A one-dimensional cluster A₂B₂ with contact forces

The real line holds two bosons A of mass 2 and two bosons B of mass 1. H = Σpᵢ²/2mᵢ + Σgᵢⱼδ(xᵢ − xⱼ) over six pairs (ħ = 1), where g(AA) = −1, g(AB) = −3 and g(BB) = −1. Is A₂B₂ stable, and where is the bottom E of its spectrum?

Decimal bounds, including those on the margin of stability, are rounded outwards (lower ones down, upper ones up). Percentages come from the printed bounds.

A pair of reduced mass μ has the cusp exp(−κ|x|), with κ = −μg: κ(AA) = 1 × 1 = 1, κ(AB) = 3 × 2/3 = 2 and κ(BB) = 1 × 1/2 = 1/2. So A₂ is bound at −½ × 1 × 1 = −1/2, AB is bound at −½ × 2 × 3 = −3 and B₂ is bound at −½ × 1/2 × 1 = −1/4.

Hall–Post: the internal kinetic energy is the sum of the pairs' relative ones with weights (mᵢ + mⱼ)/6, and each weight divides that pair's energy. That gives E ≥ −(1/2)/(2/3) − 4 × 3/(1/2) − (1/4)/(1/3) = −51/2 = −25.5000.

Barta: E is at least the least Hψ/ψ of any positive ψ. The product ψ of the six cusps cancels every δ, and decays in each gap at the rate a = Σκ of the pairs spanning it. With vᵢ = −∂ᵢ ln ψ/mᵢ, the four orderings up to reflection have
ordering | a | v | Hψ/ψ = −Σ½mv² | probability
AABB | 5, 8, 9/2 | −5/2, −3/2, 7/2, 9/2 | −25/4 − 9/4 − 49/8 − 81/8 = −99/4 | 495/1939
ABAB | 5, 11/2, 9/2 | −5/2, −1/2, 1/2, 9/2 | −25/4 − 1/8 − 1/4 − 81/8 = −67/4 | 720/1939
ABBA | 5, 11/2, 5 | −5/2, −1/2, 1/2, 5/2 | −25/4 − 1/8 − 1/8 − 25/4 = −51/4 | 324/1939
BAAB | 9/2, 11/2, 9/2 | −9/2, −1/2, 1/2, 9/2 | −81/8 − 1/4 − 1/4 − 81/8 = −83/4 | 400/1939
The least value, in AABB, proves E ≥ −99/4 = −24.7500. The probabilities go as 1/Πa, halved for ABBA and BAAB with no separate mirror image, and averaging gives E ≤ −146969/7756 ≤ −18.9490.

The v need not be a gradient. Squaring ∂ᵢ + mᵢvᵢ proves E ≥ −max Σ½mv² whenever the separation speeds of two neighbours, before and after their exchange, add up to at least −2g: 2 for AA, 6 for AB and 2 for BB. The optimum rounds to this, with v reversed and negated in mirror images.
ordering | v | Σ½mv²
AABB | −2.26, −1.26, 3.02, 4.02 | 19.3356
ABAB | −2.87, −0.71, 1.01, 4.42 | 19.27725
ABBA | −3.09, −0.5, 0.5, 3.09 | 19.3462
BAAB | −4.34, −0.5, 0.5, 4.34 | 19.3356
In ABAB, for instance, AB has 2.16 + 3.84 = 6 with BAAB, BA has 1.72 + 4.28 = 6 with AABB and AB has 3.41 + 2.59 = 6 with ABBA. Hence E ≥ −19.3462.

For an upper bound, let the rate in a gap depend freely on the two groups that it separates: a = 5.3 for A–AB₂, 4.4 for B–A₂B, 7.5 for A₂–B₂ and 5.9 for AB–AB.
ordering | probability, rounded to sum to 1 | v | Σ½mv² | contacts Σga
AABB | 0.2806 | −2.65, −1.1, 3.1, 4.4 | 22.72 | −5.3 − 22.5 − 4.4 = −32.2
ABAB | 0.3566 | −2.65, −0.6, 0.75, 4.4 | 17.45 | −15.9 − 17.7 − 13.2 = −46.8
ABBA | 0.1480 | −2.65, −0.6, 0.6, 2.65 | 14.41 | −15.9 − 5.9 − 15.9 = −37.7
BAAB | 0.2148 | −4.4, −0.75, 0.75, 4.4 | 20.49 | −13.2 − 5.9 − 13.2 = −32.3
The unrounded entries give E ≤ −19.1153, and sums of 3, 8 and 24 such functions, with identical particles told apart and then symmetrized, give −19.1529, −19.1862 and −19.1950 (1.4 s).

Against E ≤ −19.1950, relative gaps are 33% for Hall–Post, 29% for Barta and 0.64% for the unrounded v, whose bound is −19.3171 (10 ms). Uncertified, the optimum's multipliers (and the trial state) give probability 0.340 (0.356) to ABAB, 0.312 (0.293) to AABB and 0.225 (0.218) to BAAB, the trial state's three likeliest orderings, while ⟨δ⟩ is 2.61 (2.72) for AA, 2.83 (2.80) for AB and 2.07 (2.07) for BB.

The same bound on the fragments gives thresholds of at least −8.4162 for B + A₂B, at least −7.3960 for A + AB₂, −6 for AB + AB and −3/4 for A₂ + B₂. So A₂B₂ is stable, by at least 10.7788, or about 56% of |E|.